A donor near a hard surface in a strong magnetic field

A unit charge sits at the origin, and the electron is kept to −0.1 < z by a hard wall, with no image forces. In effective atomic units the nonrelativistic electron has H = ½(p + A)² − 500 − 1/r, with A = 500(−y, x, 0), so B = 1000, and the lowest Landau level is at 0. In the 3D continuum, enclose E, the second level with L_z = −1.

Bounds, including those on constants and percentages, are rounded outwards (lower ones down, upper ones up), as are the least and greatest depths. Gaps and percentages come from the printed numbers.

The Landau level n costs 1000n. Let Vₙ(z) be the attraction's element between levels 0 and n. A unit charge at the origin has V₀ = √500·[(1 − 2ζ²)g + 2ζ]/2, with ζ = √500·|z| and g = √π exp(ζ²) erfc ζ. That peaks at ½√(500π) ≤ 19.9, where (Vₙ/V₀)² = 1/8, 3/64 and 25/1024 for n = 1, 2, 3, and falls as 1/|z| − 0.002/|z|³. On n ≥ 1, a computed matrix norm gives 1/r ≤ 0.73n√B, so the attraction uses at most 0.73/√1000 ≤ 0.024 of those levels' cost. Completing the square on them puts E between the second levels of the 1D wells V₀ and
  W = V₀ + Y/0.976,  Y = Σ Vₙχₙ over all n ≥ 1.
Freezing z gives χₙ = Vₙ/(1000n), and Schur's test allows the smoothed χₙ = (1000n + ½p_z²)⁻¹Vₙ, taken on the whole line. The table's Y is summed from unrounded Vₙ.
z | axial attraction | V₀ | V₁ | V₂ | frozen Y | smoothed Y
0 | ∞ | 19.8 | 7.01 | 4.3 | 0.066 | 0.048
0.015 | 66.7 | 18.4 | 5.74 | 3.1 | 0.040 | 0.034
0.03 | 33.3 | 16.1 | 4.01 | 1.8 | 0.018 | 0.018
0.06 | 16.7 | 12.0 | 1.87 | 0.58 | 0.0037 | 0.0045
0.12 | 8.33 | 7.43 | 0.509 | 0.078 | 2.6e-4 | 3.4e-4
0.3 | 3.33 | 3.26 | 0.0477 | 0.0017 | 2.3e-6 | 2.4e-6
1.2 | 0.833 | 0.832 | 8.13e-4 | 2.1e-6 | 6.6e-10 | 6.6e-10

The nodes of u″ = −q²u, q² = 2(depth + ε), count the levels below ε. Take ε = −0.253 with the frozen W's greatest depth in each step, and ε = −0.085 with V₀'s least. Start from u(−0.1) = 0, and carry q and u′/u unrounded.
z | greatest | q | final u′/u | least | q | final u′/u
−0.1 to 0.03 | 19.9 | 6.27 | 5.91 | 8.56 | 4.12 | 6.94
0.03 to 0.08 | 16.1 | 5.63 | 3.28 | 10 | 4.45 | 4.39
0.08 to 0.15 | 10.1 | 4.44 | 1.50 | 6.15 | 3.48 | 2.68
0.15 to 0.24 | 6.18 | 3.44 | 0.351 | 4.02 | 2.81 | 1.57
0.24 to 0.35 | 4.05 | 2.76 | −0.491 | 2.8 | 2.33 | 0.815
0.35 to 0.5 | 2.82 | 2.27 | −1.40 | 1.97 | 1.94 | 0.207
0.5 to 0.8 | 1.99 | 1.86 | −4.84 | 1.24 | 1.52 | −0.505
0.8 to 1.9 | 1.25 | 1.41 | 0.439 (after a node) | 0.524 | 0.937 | −20.3
1.9 to 2.6 | 0.527 | 0.740 | 0.0126 | 0.384 | 0.773 | 1.40 (after a node)
2.6 to 3.2 | 0.386 | 0.516 | −0.151 | 0.312 | 0.674 | 0.590
3.2 to 3.9 | 0.314 | 0.349 | −0.267 | 0.256 | 0.585 | 0.234
3.9 to 4.7 | 0.258 | 0.100 | −0.350 | 0.212 | 0.504 | 0.0158
4.7 to 5.6 | 0.214 | 0.279i | −0.407 | 0.178 | 0.431 | −0.158
5.6 to 7 | 0.179 | 0.385i | −0.454 | 0.142 | 0.338 | −0.435
Beyond 7 the depths 0.144 and 0 add a node if u′/u < −0.467 and −0.412. With 1 and 2 nodes, −0.253 ≤ E ≤ −0.085.

With fine steps, and χ₁ to χ_N smoothed and used in the trial f(z)(|0⟩ + Σχₙ|n⟩):
N | lower | upper | gap/binding | seconds
0 | −0.156453 | −0.156394 | 0.038% | 0.2
1 | −0.156450 | −0.156416 | 0.022% | 0.3
3 | −0.156449 | −0.156420 | 0.019% | 0.3
10 | −0.156449 | −0.156420 | 0.019% | 0.2
Relative gaps use the electron's binding energy at the best upper bound, 0.15642. The adiabatic approximation, which keeps V₀ alone, has its level between −0.156420 and −0.156394. So the fine steps account for a gap of at most 0.017%, and that approximation misses at most 0.036% of the binding.

The adiabatic state has ⟨V₀⟩ ≈ 0.342, ⟨z⟩ ≈ 4.8 and √⟨z²⟩ ≈ 5.21 (uncertified), and rms distance from the axis √(4/1000) ≈ 0.0632.

Varying the wall's z:
wall's z | lower | upper
1 | −0.0695714 | −0.0695618
0 | −0.123416 | −0.123395
−0.2 | −0.217977 | −0.217938
−0.5 | −0.309134 | −0.309083
−1 | −0.355230 | −0.355170
−2 | −0.411895 | −0.411821